Temple and Lehmann bounds for a charge with two screening lengths in the s wave

In the continuum in three dimensions, H = −½∇² + V(r) in atomic units, with V(r) = −(4e^(−r) + 2e^(−10r))/r. Bound the lowest level E with ℓ = 0, using N-term polynomials in r times r e^(−5r) or in r² times r e^(−6r²) as reduced radial functions. Errors are relative to the binding energy.

Bounds are rounded outwards (lower ones down, upper ones up), and Temple's parameter ρ is rounded down. Errors and the gap come from the printed numbers.

Temple's bound, E ≥ ⟨H⟩ − σ²/(ρ − ⟨H⟩) with σ² = ⟨H²⟩ − ⟨H⟩², follows from (H − E)(H − ρ) ≥ 0. It needs a ρ above ⟨H⟩ and no higher than the rest of this sector's spectrum. Interval arithmetic shows V ≥ −1.459 − 1.3171455/sinh²(3.3r) − 54.0476145 sech²(3.3r). That Pöschl–Teller potential, a constant plus ½[α²s(s − 1)/sinh²(αr) − α²b(b + 1) sech²(αr)] with α = 3.3, s = 0.59 and b = 2.69, adds ½[−α²(b − s − 2n)²] to that constant for n nodes. It therefore has its second level at −1.459 + ½[−(3.3·0.1)²] ≈ −1.513, so take ρ = −1.6. For reference, node counting gives −6.5801191 < E < −6.5801190. The tables give the N-term Ritz upper bound, that state's variance and Temple bound, and Lehmann's lower bound. Brackets give errors from the middle of the node count's interval.

For u = r e^(−5r), Hu/u = 5/r − 12.5 − 4e^(−r)/r − 2e^(−10r)/r. ⟨1/r⟩ = 5, ⟨e^(−r)/r⟩ = 500/121 ≈ 4.1322314 and ⟨e^(−10r)/r⟩ = 5/4 = 1.25, so ⟨H⟩ ≈ −6.52893. The square is 25/r² − 125/r + 156.25 − 40e^(−r)/r² + 100e^(−r)/r + 16e^(−2r)/r² − 20e^(−10r)/r² + 50e^(−10r)/r + 16e^(−11r)/r² + 4e^(−20r)/r², so ⟨H²⟩ ≈ 1250.00 − 625.00 + 156.25 − 1818.18 + 413.22 + 666.67 − 500.00 + 62.50 + 380.95 + 66.67 ≈ 53.08 and σ² ≈ 10.45. Temple subtracts 10.45/4.929 ≈ 2.120.
With u normalized and ru added, the matrices of 1, H and H² are S ≈ [[1, 0.3], [0.3, 0.12]], H ≈ [[−6.52893, −2.00526], [−2.00526, −0.357116]] and G ≈ [[53.077, 25.5591], [25.5591, 24.2657]]. From the unrounded entries, Ritz's equation is λ² − 2.08561λ − 56.3160 ≈ 0. Lehmann's bound, the best Temple bound in the span, is the root below ρ of det(G − ρH − λ(H − ρS)), here λ² − 36.7884λ − 337.538 ≈ 0.
N | Ritz | its σ² | its Temple bound | Lehmann
1 | −6.528 (0.79%) | 10.45 | −8.65 (31%) | −8.65 (31%)
2 | −6.533 (0.72%) | 12.5 | −9.07 (38%) | −7.61 (16%)
3 | −6.5751 (0.076%) | 2.96 | −7.18 (9.1%) | −6.74 (2.4%)
4 | −6.5783 (0.028%) | 1.21 | −6.83 (3.8%) | −6.631 (0.77%)
6 | −6.57999 (0.0020%) | 0.139 | −6.608 (0.42%) | −6.5844 (0.065%)
8 | −6.580108 (0.00017%) | 0.0168 | −6.5835 (0.051%) | −6.58054 (0.0064%)
At N = 8 (0.1 s), the Ritz state's innermost 1% of probability carries 90% of σ², and its outermost 1% carries under 1%. The node count's ρ = −0.12 would take Lehmann's bound to −6.58038 (0.0040%).

For u = r e^(−6r²), Hu/u = 18 − 72r² − 4e^(−r)/r − 2e^(−10r)/r. ⟨r²⟩ = 1/8 = 0.125, ⟨e^(−r)/r⟩ ≈ 3.052917 and ⟨e^(−10r)/r⟩ ≈ 0.5978127, so ⟨H⟩ ≈ −4.40729. The square is 324 − 2592r² + 5184r⁴ − 144e^(−r)/r + 576r e^(−r) + 16e^(−2r)/r² − 72e^(−10r)/r + 288r e^(−10r) + 16e^(−11r)/r² + 4e^(−20r)/r², so ⟨H²⟩ ≈ 324.0000 − 324.0000 + 135.0000 − 439.6200 + 129.0512 + 285.1026 − 43.0425 + 4.5061 + 118.1944 + 17.7954 ≈ 206.987 and σ² ≈ 187.56. Temple subtracts 187.56/2.8073 ≈ 66.81.
Adding r²u gives S ≈ [[1, 0.125], [0.125, 0.0260417]], H ≈ [[−4.40729, −0.552481], [−0.552481, 0.0340304]] and G ≈ [[206.987, 8.60416], [8.60416, 2.96683]]. From the unrounded entries, Ritz's equation is λ² − 5.50824λ − 43.7009 ≈ 0. Lehmann's is λ² + 35.9183λ − 1616.83 ≈ 0.
N | Ritz | its σ² | its Temple bound | Lehmann
1 | −4.407 (33%) | 187.6 | −71.3 (984%) | −71.3 (984%)
2 | −4.407 (33%) | 187 | −71.1 (981%) | −62.0 (842%)
3 | −5.47 (17%) | 192.7 | −55.3 (740%) | −40.3 (512%)
4 | −5.52 (16%) | 206 | −58.1 (783%) | −38.7 (488%)
6 | −5.88 (11%) | 219 | −57.1 (768%) | −33.1 (403%)
8 | −6.058 (7.9%) | 226 | −56.8 (763%) | −30.6 (365%)
At N = 8 (2.1 s), the Ritz state's innermost 1% of probability carries 83% of σ², and its outermost 1% carries under 1%.

With ρ = −1.6, the tables give at best −6.58054 ≤ E ≤ −6.580108, a gap of 0.0066%.